Pairing the squares of a quadratic Hamiltonian

A particle in the plane has coordinates x, y and momenta p, q, with [x, p] = [y, q] = i. Find the lowest energy E₀ of H = (p − y)² + (3x + q)² + (3x + 2y)² + (y − 2x)².

E₀ is rounded down, and the product state's energy is rounded up. Percentages come from the rounded numbers as printed.

Number the squared operators in order, with [Lⱼ, Lₖ] = icⱼₖ. Then Lⱼ² + Lₖ² ≥ |cⱼₖ|, the difference being (Lⱼ ± iLₖ)†(Lⱼ ± iLₖ). The pairings give
  c₁₂ = −3 − 1 = −4 and c₃₄ = 0: H ≥ 4
  c₁₃ = −3 and c₄₂ = 1: H ≥ 4
  c₁₄ = 2 and c₂₃ = −2: H ≥ 4

Rotating L₂, L₃ and L₄ keeps H, and turns the first pairing's bound into n·(e ± b) for any unit vector n, where e and b are the two columns above. A rotation of all four makes two pairs that commute with each other, so the best n is sharp. Here e + b = (−4, −2, 0) and e − b = (−4, −4, 4), with squared lengths 20 and 48. So E₀ = 4√3 > 6.928.

With symmetrized products, H = 22x² + 8xy + 6xq + 6y² − 2yp + p² + q². The best centred product state has √(22·1) + √(6·1) = √22 + √6 < 7.140, which is 3.1% too high, while the best plain pairing, 4, is 42% too low.